Intermediate Hamiltonians for a sum of two powers in two dimensions

In the continuum in two dimensions, H = −∇² + V(r) (ħ = 1, mass ½), with V(r) = r³ + 0.2√r. Bound the lowest level E with m = 0 and with |m| = 1, by splitting off a solvable harmonic Hamiltonian H₀ and projecting the rest on N functions. Errors, in brackets, are relative to the kinetic energy.

Bounds are rounded outwards (lower ones down, upper ones up). Errors come from the printed numbers.

Write H = H₀ + W with W > 0. By Cauchy–Schwarz, W ≥ Σ|i⟩(B⁻¹)ᵢⱼ⟨j| for any N functions, where Bᵢⱼ = ⟨i|1/W|j⟩. Bazley takes H₀'s lowest eigenstates, so the levels are bounded below by those of an N×N matrix, but capped at the first level of H₀ that is left out. Ritz's upper bound uses ⟨i|W|j⟩ in place of B⁻¹. Integrals and eigenvalues are enclosed in interval arithmetic, and errors are measured from the middle of a validated node count's interval. The tables give that matrix's lowest eigenvalue (the lower end of its enclosure), the cap, and the resulting bounds.

For m = 0, 2.35767945 < E < 2.35767946, with a kinetic energy near 1.33, and the next level is between 8.148914 and 8.148915, with a kinetic energy near 4.78. The base potential 1.44r² − 0.9 leaves W = 0.9 + 0.2√r − 1.44r² + r³. H₀'s levels begin 1.5, 6.3 and 11.1, and its first two reduced radial functions are √r e^(−3r²/5) and (1 − 6r²/5)√r e^(−3r²/5). In the first, ⟨1/W⟩ ≈ 1.250156, whose inverse 0.799900 replaces ⟨W⟩ ≈ 0.884467. For N = 2, with normalized functions, B ≈ [[1.250156, 0.1488748], [0.1488748, 0.7193387]] and B⁻¹ ≈ [[0.820113, −0.169731], [−0.169731, 1.42529]].
N | matrix's lowest | cap | lower | Ritz | lower, next level
1 | 2.2999 | 6.3 | 2.299 (4.4%) | 2.385 (2.1%) | 6.30 (39%)
2 | 2.3148 | 11.1 | 2.314 (3.3%) | 2.3638 (0.46%) | 7.73 (8.8%)
3 | 2.35000 | 15.9 | 2.3500 (0.58%) | 2.3593 (0.12%) | 8.102 (0.98%)
4 | 2.357316 | 20.7 | 2.35731 (0.028%) | 2.35779 (0.0083%) | 8.106 (0.90%)
6 | 2.3576661 | 30.3 | 2.357666 (0.0010%) | 2.35767970 (0.000018%) | 8.14821 (0.015%)

Lowering the base to 1.44r² − 8.1 makes W more nearly constant, but lowers the caps. In its lowest state, ⟨1/W⟩ ≈ 0.12404634, whose inverse 8.06150 replaces ⟨W⟩ ≈ 8.08447. For N = 2, with normalized functions, B ≈ [[0.1240463, 0.004115313], [0.004115313, 0.1088642]] and B⁻¹ ≈ [[8.07163, −0.305126], [−0.305126, 9.19729]].
N | matrix's lowest | cap | lower | Ritz | lower, next level
1 | 2.36150 | −0.9 | −0.90 (245%) | 2.385 (2.1%) | −0.90 (189%)
2 | 2.35596 | 3.9 | 2.3559 (0.13%) | 2.3638 (0.46%) | 3.90 (89%)
3 | 2.356811 | 8.7 | 2.35681 (0.065%) | 2.3593 (0.12%) | 8.1448 (0.086%)
4 | 2.3576065 | 13.5 | 2.357606 (0.0055%) | 2.35779 (0.0083%) | 8.1448 (0.086%)
6 | 2.35767795 | 23.1 | 2.3576779 (0.00012%) | 2.35767970 (0.000018%) | 8.14874 (0.0037%)
The cap sets the lower bound on E at N = 1.
The lowered base gives the better lower bound on E at N = 2, 3, 4 and 6.

For |m| = 1, 4.99762013 < E < 4.99762014, with a kinetic energy near 2.89, and the next level is between 11.357116 and 11.357117, with a kinetic energy near 6.70. With the base 1.44r² − 0.9, H₀'s levels begin 3.9, 8.7 and 13.5, and its first two reduced radial functions are r^(3/2) e^(−3r²/5) and (1 − 3r²/5)r^(3/2) e^(−3r²/5). In the first, ⟨1/W⟩ ≈ 1.101281, whose inverse 0.908033 replaces ⟨W⟩ ≈ 1.24466. For N = 2, with normalized functions, B ≈ [[1.10128, 0.375344], [0.375344, 0.642627]] and B⁻¹ ≈ [[1.13372, −0.662182], [−0.662182, 1.94288]].
N | matrix's lowest | cap | lower | Ritz | lower, next level
1 | 4.808 | 8.7 | 4.80 (6.8%) | 5.15 (5.3%) | 8.70 (40%)
2 | 4.9566 | 13.5 | 4.956 (1.4%) | 5.0018 (0.14%) | 10.71 (9.7%)
3 | 4.9789 | 18.3 | 4.978 (0.68%) | 5.0011 (0.12%) | 11.290 (1.0%)
4 | 4.99555 | 23.1 | 4.9955 (0.073%) | 4.99815 (0.018%) | 11.305 (0.78%)
6 | 4.997619142 | 32.7 | 4.99761914 (0.000034%) | 4.99762043 (0.000010%) | 11.3542 (0.044%)

Lowering the base to 1.44r² − 8.1 makes W more nearly constant, but lowers the caps. In its lowest state, ⟨1/W⟩ ≈ 0.119931, whose inverse 8.33813 replaces ⟨W⟩ ≈ 8.44466. For N = 2, with normalized functions, B ≈ [[0.11993103, 0.010735360], [0.010735360, 0.099589906]] and B⁻¹ ≈ [[8.41936, −0.907571], [−0.907571, 10.1390]].
N | matrix's lowest | cap | lower | Ritz | lower, next level
1 | 5.0381 | 1.5 | 1.50 (121%) | 5.15 (5.3%) | 1.50 (147%)
2 | 4.99538 | 6.3 | 4.9953 (0.080%) | 5.0018 (0.14%) | 6.30 (75%)
3 | 4.99563 | 11.1 | 4.9956 (0.070%) | 5.0011 (0.12%) | 11.10 (3.8%)
4 | 4.997242 | 15.9 | 4.99724 (0.013%) | 4.99815 (0.018%) | 11.3526 (0.067%)
6 | 4.997619922 | 25.5 | 4.99761992 (7.4×10⁻⁶%) | 4.99762043 (0.000010%) | 11.35646 (0.0098%)
The cap sets the lower bound on E at N = 1.
The lowered base gives the better lower bound on E at N = 2, 3, 4 and 6.